Euler–Rayleigh sums for a confined well on the line

(a) A particle on the line is kept in |x| < 1, with ∂ψ/∂n = −ψ at |x| = 1. It has H = p² − λv, with ħ = 1 and v = 1 + |x|³. Enclose the coupling λ₁ above which it has a negative level. Also bound the next such coupling λ₂ with the same symmetry.
(b) Enclose the coupling λ₁ above which it has a negative level among odd states. The rest is as in (a).

Bounds are rounded outwards (lower ones down, upper ones up). Gaps and percentages come from the rounded numbers as printed.

(a) The lowest state f is even, so work on 0 < x < 1. The wall sets f′(1) = −f(1). The regular solution of −f″ = λvf is Σ(−λ)ᵏfₖ, with f₀ = 1, and each xⁿ in vfₖ puts xⁿ⁺²/((n + 1)(n + 2)) into fₖ₊₁. With cₖ = fₖ(1) + fₖ′(1), Σ(−λ)ᵏcₖ is entire of order ½ and equals Π(1 − λ/λⱼ). Newton's identities give sₖ = Σλⱼ⁻ᵏ, and sₖ^(−1/k) < λ₁ < sₖ₋₁/sₖ.

Order 1:
  f₁ = x²/2 + x⁵/20
  c₁ = 3/2 + 3/10 = 9/5
  s₁ = c₁ = 9/5
so λ₁ ≥ 0.5555.

Order 2:
  f₂ = x⁴/24 + 11x⁷/840 + x¹⁰/1800
  c₂ = 5/24 + 11/105 + 11/1800 = 2011/6300
  s₂ = c₁s₁ − 2c₂ = 81/25 − 2011/3150 = 1639/630
so λ₁ ≥ 0.6199 and λ₁ ≤ 0.6919.

Order 3:
  f₃ = x⁶/720 + 23x⁹/30240 + 43x¹²/415800 + x¹⁵/378000
  c₃ = 7/720 + 23/3024 + 559/415800 + 1/23625 = 9727/519750
  s₃ = c₁s₂ − c₂s₁ + 3c₃ = 1639/350 − 2011/3500 + 9727/173250 = 57719/13860
so λ₁ ≥ 0.621557 and λ₁ ≤ 0.624717.

So 0.621557 ≤ λ₁ ≤ 0.624717, a gap of 0.51% of λ₁ itself. Numerically (uncertified) λ₁ ≈ 0.6216290. On the same scale the lower bounds 0.555500, 0.619900 and 0.621557 miss it by 11%, 0.28% and 0.012%, and the upper bounds 0.691900 and 0.624717 by 11% and 0.50%.

Removing the first term from s₂, which works best, gives λ₂ ≥ (1639/630 − 1/0.624717²)^(−1/2) ≥ 5, against about 8.94 (uncertified).

(b) Writing ψ = xf(|x|) makes f a radial function in 3 dimensions, with ∇²f = f″ + 2f′/x and weight x². Below, x stands for |x|. The wall sets f′(1) = −2f(1). The regular solution of −∇²f = λvf is Σ(−λ)ᵏfₖ, with f₀ = 1, and each xⁿ in vfₖ puts xⁿ⁺²/((n + 2)(n + 3)) into fₖ₊₁. With cₖ = fₖ(1) + fₖ′(1)/2, Σ(−λ)ᵏcₖ is entire of order ½ and equals Π(1 − λ/λⱼ).

Order 1:
  f₁ = x²/6 + x⁵/30
  c₁ = 1/3 + 7/60 = 9/20
  s₁ = c₁ = 9/20
so λ₁ ≥ 2.222.

Order 2:
  f₂ = x⁴/120 + x⁷/280 + x¹⁰/3300
  c₂ = 1/40 + 9/560 + 1/550 = 1321/30800
  s₂ = c₁s₁ − 2c₂ = 81/400 − 1321/15400 = 719/6160
so λ₁ ≥ 2.927 and λ₁ ≤ 3.856.

Order 3:
  f₃ = x⁶/5040 + x⁹/7560 + 179x¹²/7207200 + x¹⁵/792000
  c₃ = 1/1260 + 11/15120 + 179/1029600 + 17/1584000 = 737621/432432000
  s₃ = c₁s₂ − c₂s₁ + 3c₃ = 6471/123200 − 11889/616000 + 737621/144144000 = 1105333/28828800
so λ₁ ≥ 2.9655 and λ₁ ≤ 3.0443.

So 2.9655 ≤ λ₁ ≤ 3.0443, a gap of 2.7% of λ₁ itself. Numerically (uncertified) λ₁ ≈ 2.96956. On the same scale the lower bounds 2.2220, 2.9270 and 2.9655 miss it by 25%, 1.4% and 0.14%, and the upper bounds 3.8560 and 3.0443 by 30% and 2.5%.

Removing the first term from s₂, which works best, gives λ₂ ≥ (719/6160 − 1/3.0443²)^(−1/2) ≥ 10.6, against about 19.1 (uncertified).